Young-diagram inequalities for an SU(3) strip with five sites, one triangle and two pendant sites per cell

For each n ∈ ℤ, the sites aₙ, bₙ, cₙ, dₙ and fₙ have three states (colours), P swaps two sites, and

H = Σₙ [2 [P(aₙ, cₙ) + P(cₙ, dₙ) + P(bₙ, cₙ) + P(cₙ, fₙ)] + P(aₙ, dₙ) + P(dₙ, aₙ₊₁)].

Bound the ground-state energy per cell, e, in exact rationals.

Bounds and percentage ranges are rounded outwards (lower ends down, upper ends up), but values after ≈ are rounded to the nearest. The gap and percentages come from the printed bounds.

Averaged over n, let x = ⟨P(aₙ, cₙ) + P(cₙ, dₙ)⟩/2, y = ⟨P(aₙ, dₙ)⟩, z = ⟨P(bₙ, cₙ) + P(cₙ, fₙ)⟩/2 and u = ⟨P(dₙ, aₙ₊₁)⟩, so that e = 4x + y + 4z + u. A block here is two groups of sites, with one coupling inside each and one between them. The sum P(A) of all swaps in a group equals Σ(column − row) over the boxes of its Young diagram, which has at most three rows and is written by row lengths. The swaps across are P(A; B) = P(A ∪ B) − P(A) − P(B), and α⊗β → γ gives the diagrams of A, B and A ∪ B. A block's lowest level, averaged over its images under the lattice's symmetries, is a linear inequality on the means, and a linear program combines these.

Single bonds give x ≥ −1, y ≥ −1, z ≥ −1 and u ≥ −1, so e ≥ −4 − 1 − 4 − 1 = −10. Such blocks of three gain nothing in x, y, z and u alone.

Blocks of four sites:
- P(a₁, c₁, a₂; d₁) is least for [21]⊗[1] → [211], at −2 − 0 = −2, so x + y + u ≥ −2 (the last optimum had −3).
- P(a₁, b₁, d₁; c₁) is least for [21]⊗[1] → [211], at −2 − 0 = −2, so 2x + z ≥ −2 (was −3).
- P(b₁, d₁, f₁; c₁) is least for [21]⊗[1] → [211], at −2 − 0 = −2, so x + 2z ≥ −2 (was −3).
Then e = (x + y + u) + (2/3)(2x + z) + (5/3)(x + 2z) ≥ −2 − 4/3 − 10/3 = −20/3 ≈ −6.6667. An optimal point is x = −2/3, y = −1/3, z = −2/3, u = −1.

Blocks of five sites:
- P(a₁, b₁, d₁, f₁; c₁) is least for [22]⊗[1] → [221], at −2 − 0 = −2, tied with [31]⊗[1] → [311], so x + z ≥ −1 (was −4/3).
Then e = (x + y + u) + 2(x + z) + (x + 2z) ≥ −2 − 2 − 2 = −6. An optimal point is x = 0, y = −1, z = −1, u = −1. Such blocks of six gain nothing in x, y, z and u alone.

All two-group blocks of up to six among seven consecutive sites (ordered a₁, b₁, c₁, d₁, f₁, a₂, …), with 16 unknowns, stay at −6.

From above, take products of antisymmetrized blocks. A swap is −1 inside one, and between blocks its mean is the chance of equal colours. Periods of 1 and 2 cells were searched.
- Single sites, repeated every cell: give colour 1 to a₁, b₁, f₁, colour 2 to c₁ and colour 3 to d₁. Then x = 0, y = 0, z = 0 and u = 0, so e ≤ 0.
- Pairs, repeated every cell: antisymmetrize c₁d₁ in colours {1, 2}; give colour 3 to a₁, b₁, f₁. Then x = (−1 + 0)/2 = −1/2, y = 0, z = 0 and u = 0, so e ≤ −2.
- Up to three sites, repeated every two cells: antisymmetrize b₁c₁f₁ in a singlet, d₁a₂ in colours {1, 2}, b₂c₂f₂ in a singlet and d₂a₃ in colours {1, 3}. Then x = 1/3, y = 1/4, z = −1 and u = −1, so e ≤ −41/12 ≈ −3.4167.

Numerically, weighted clusters of 9 sites certify e ≥ −5.255 (0.6 s for the best cluster tried), and a matrix-product state of bond dimension 32 certifies e ≤ −5.008 (6 s). The gap between the rational bounds −6 and −41/12 is 2.58, about 31% of the best upper bound's depth below the infinite-temperature energy of 10/3. By the numerical bounds, the rational lower bound's own error is 28 to 39% of that gap.

The matrix-product state has x = −0.3164, y = −0.7838, z = −0.6632 and u = −0.3055 (uncertified). Its excess over −6 is the sum of each inequality's slack times its multiplier:

inequality | slack | multiplier | product
x + y + u ≥ −2 | 0.5943 | 1 | 0.5943
x + z ≥ −1 | 0.0204 | 2 | 0.0408
x + 2z ≥ −2 | 0.3572 | 1 | 0.3572

These products, from the rounded means, add up to 0.9923.